A spin glass with unequal bonds on the honeycomb lattice, repeating every 18 sites

The infinite honeycomb lattice consists of the integer points (x, y) with x − y not divisible by 3, with metric R² = x² + xy + y². Spins σ = ±1 have H = −Σ J σσ′, with bonds on the pairs at R² = 1. The couplings have periods (3,3) and (−3,6). A cell's sites are a (1,0), b (0,1), c (2,1), d (0,2), e (1,2), f (3,2), g (−1,3), h (1,3), i (2,3), j (−1,4), k (0,4), l (2,4), m (−2,5), n (0,5), o (1,5), p (−1,6), q (1,6), r (0,7). Two letters name a bond, which may cross into the next cell. Unless listed, J = 1.

Sample 1: J = −1 on bd, ce, fi, gj, kn, no, qr; J = −2 on gq, jm; J = 2 on cr, de, eh, hk, jk, np; J = −3 on ap, hi; J = 3 on ab, am, fm, lo.
Sample 2: J = −1 on dg, hi; J = −2 on jk; J = 2 on bd, no, np, qr; J = −3 on bl, ce, de; J = 3 on eh, gj, hk, il.
Sample 3: J = −1 on ap, dg, il, lo, qr; J = −2 on jm; J = 2 on eh, gq, kn, no; J = 3 on ab, de, gj.
Sample 4: J = −1 on cr, eh, gj, hk, lo, np; J = −2 on am, ce, cp, fm, jm; J = 2 on bl, dg, no, oq, qr; J = −3 on fi, kn; J = 3 on ap, gq, jk.

Bound each sample's ground-state energy per cell, E₀, over all configurations of the infinite lattice.

Per cell, E = −S + 2W, where S is the sum of the strengths |J|, and W is that sum over the broken (positive) terms. A loop with a negative product of J is frustrated: it must break a bond. If such loops are weighted so that those through each term add to at most its strength, their total weight is at most W. Those tried here repeat no letter, and loops must close in the infinite lattice.

Sample 1 has S = 47. Its shortest candidates have 6 terms (abdecp, ablifm, amjknp, cehifr, dehkjg, hilonk), and the best weights give W ≥ 4.
The certificate puts weight 1 on amjknp, abdecp, ablifm, dehkjg. So E₀ ≥ −47 + 2·4 = −39.
Setting σ = +1 only on a, b, g, i, l, m, o, q, and reversing all spins with each step of (3,3), breaks bl, ce, dg, kn, so W = 4 and E₀ = −39. A ground state can break terms with spare strength only at zero density, and here these are ab, am, ap, cr, eh, fm, fr, gq, hi, hk, jm, lo, no, np, oq, qr.

Sample 2 has S = 46. Its shortest candidates have 6 terms (ablifm, amjknp, dehkjg, hilonk), and the best weights give W ≥ 3.
The certificate puts weight 1 on ablifm, dehkjg, hilonk. So E₀ ≥ −46 + 2·3 = −40.
Setting σ = −1 only on e, h, k, n, o, p, q, r, and reversing all spins with each step of (3,3) or (−3,6), breaks am, dg, lo, so W = 3 and E₀ = −40. Strength is spare on ap, bd, bl, ce, cp, cr, de, eh, fr, gj, gq, hk, il, jk, jm, no, np, oq, qr.

Sample 3 has S = 38. Its shortest candidates have 6 terms (abdecp, ablifm, cpnoqr, dehkjg), and the best weights give W ≥ 3.
The certificate puts weight 1 on ablifm, cpnoqr, dehkjg. So E₀ ≥ −38 + 2·3 = −32.
Setting σ = −1 only on g, j, k, n, o, p, q breaks cp, hk, il, so W = 3 and E₀ = −32. Strength is spare on ab, ap, bd, ce, de, eh, fr, gj, gq, hi, jm, kn, lo, no.

Sample 4 has S = 47. Its shortest candidates have 6 terms (ablifm, bdgqol, cpnoqr, dehkjg, fmjgqr, hilonk), and the best weights give W ≥ 4.
The certificate puts weight 1 on ablifm, bdgqol, cpnoqr, fmjgqr. So E₀ ≥ −47 + 2·4 = −39.
Setting σ = +1 only on c, h, i, m, n, o breaks gj, il, oq, so W = 4 and E₀ = −39. Strength is spare on am, ap, ce, cp, de, dg, eh, fi, gq, hi, hk, jk, jm, kn, no.

All this took 0.2 s.